Gap of an XYZ ferromagnet at its factorizing field on the martini lattice

Spins ½ sit on the martini lattice, a honeycomb with every second site replaced by a triangle (each triangle site has 2 triangle bonds and 1 linking bond; each lone site has 3 linking bonds). H sums a term h over the bonds: P + (2/3)Q on triangle bonds and (1/2)P + (1/3)Q on linking bonds, where P projects on |↑↑⟩ − 2|↓↓⟩ and Q on the singlet. Bound the least nonzero level Δ in the limit of large tori.

All bounds are rounded outwards (lower ones down, upper ones up). The percentage width comes from the printed bounds.

In Pauli matrices, h = 5/12 − (11/30)XX′ + (1/30)YY′ + (1/12)ZZ′ − (3/20)(Z + Z′) on triangle bonds and h = 5/24 − (11/60)XX′ + (1/60)YY′ + (1/24)ZZ′ − (3/40)(Z + Z′) on linking bonds. The two uniform products of |↑⟩ ± (√2/2)|↓⟩ have zero energy, and overlap by 1/3 per site.

Upper bounds. Call one ground state's spin 0 and the orthogonal spin 1. Then h on triangle bonds gives 01 the energy 11/15 and 11 the energy 1/5, with amplitude 1/15 for 01 ↔ 10 and −√2/5 for 01 ↔ 11; h on linking bonds gives 01 the energy 11/30 and 11 the energy 1/10, with amplitude 1/30 for 01 ↔ 10 and −√2/10 for 01 ↔ 11. Waves of a few flips become orthogonal to both ground states on large tori. One flip spread evenly over all sites costs 3/2 × 4/5 + 3/2 × 2/5 = 9/5. The normalized uniform waves of one flip on triangle sites, one flip on lone sites, two on triangle bonds and two on linking bonds have the matrix [[59/30,√3/30,−2√2/5,−√2/10], [√3/30,11/10,0,−√6/10], [−2√2/5,0,38/15,0], [−√2/10,−√6/10,0,23/10]], whose lowest level gives Δ ≤ 1.06. The best one-flip Bloch wave found gives Δ ≤ 1.10. Bloch waves of all configurations within 1, 2, 3, 4, 5 moves of one flip (10, 29, 97, 349, 1260 per cell, 0.4 s) give 1.06, 0.936, 0.869, 0.861, 0.860, and 7.8% of the best one's weight is on single flips.

Lower bounds come from H² ≥ γH. In H², products of disjoint bonds are ≥ 0, and adjacent ones obey {h,h′} ≥ −c(h + h′), with c set by the worse parity sector of three spins:
linking then linking, on ↓↑↑, ↑↓↑, ↑↑↓, ↓↓↓: h + h′ = [[8,−5,0,−6], [−5,10,−5,0], [0,−5,8,−6], [−6,0,−6,24]]/30, {h,h′} = [[30,−40,61,−102], [−40,50,−40,60], [61,−40,30,−102], [−102,60,−102,288]]/900, c = 31/240
linking then triangle, on ↓↑↑, ↑↓↑, ↑↑↓, ↓↓↓: h + h′ = [[11,−5,0,−12], [−5,15,−10,0], [0,−10,13,−6], [−12,0,−6,36]]/30, {h,h′} = [[30,−40,61,−102], [−40,50,−40,60], [61,−40,30,−102], [−102,60,−102,288]]/450, c = 0.1832 ≤ 0.184
triangle then triangle, on ↓↑↑, ↑↓↑, ↑↑↓, ↓↓↓: h + h′ = [[8,−5,0,−6], [−5,10,−5,0], [0,−5,8,−6], [−6,0,−6,24]]/15, {h,h′} = [[30,−40,61,−102], [−40,50,−40,60], [61,−40,30,−102], [−102,60,−102,288]]/225, c = 31/120
Also (2/3)h ≤ h² ≤ h on triangle bonds and (1/3)h ≤ h² ≤ (1/2)h on linking bonds. So the weakest bonds, the linking ones, are left with γ = 1/3 − 2 × 0.184 − 2 × 31/240 ≈ −0.29, which proves nothing.

Knabe's argument squares the star of bonds at each site, which counts each adjacent pair once and each h² twice. The star of 3 at triangle sites has gap ≥ 0.341 and the star of 3 at lone sites has gap 3/10. Then the weakest bonds, the triangle ones, are left with γ = 0.341 + 0.341 − 1 ≈ −0.32, which proves nothing.
The triangles of bonds have gap 6/5. Square each instead, correct the count of h², and pay c for the adjacent pairs left over. Then the weakest bonds, the linking ones, are left with γ = 1/3 − 2 × 0.184 − 2 × 31/240 ≈ −0.29, which proves nothing.

A semidefinite program instead splits H² − γH, sharing out its nearby products and each P and Q among clusters so that every cluster's operator is ≥ 0:
clusters added | shapes so far | unknown weights | Δ ≥ | seconds
three connected sites | 3 | 8 | 0.0223 | 0.02
a site with its neighbours and all their mutual bonds | 5 | 21 | 0.221 | 0.03
all connected sets of 4 | 7 | 36 | 0.221 | 0.05
all connected sets of 5 | 12 | 95 | 0.242 | 0.1
Without the products of disjoint bonds, the last row would give 0.224.

So 0.242 ≤ Δ ≤ 0.860, a width of 72% of the upper bound.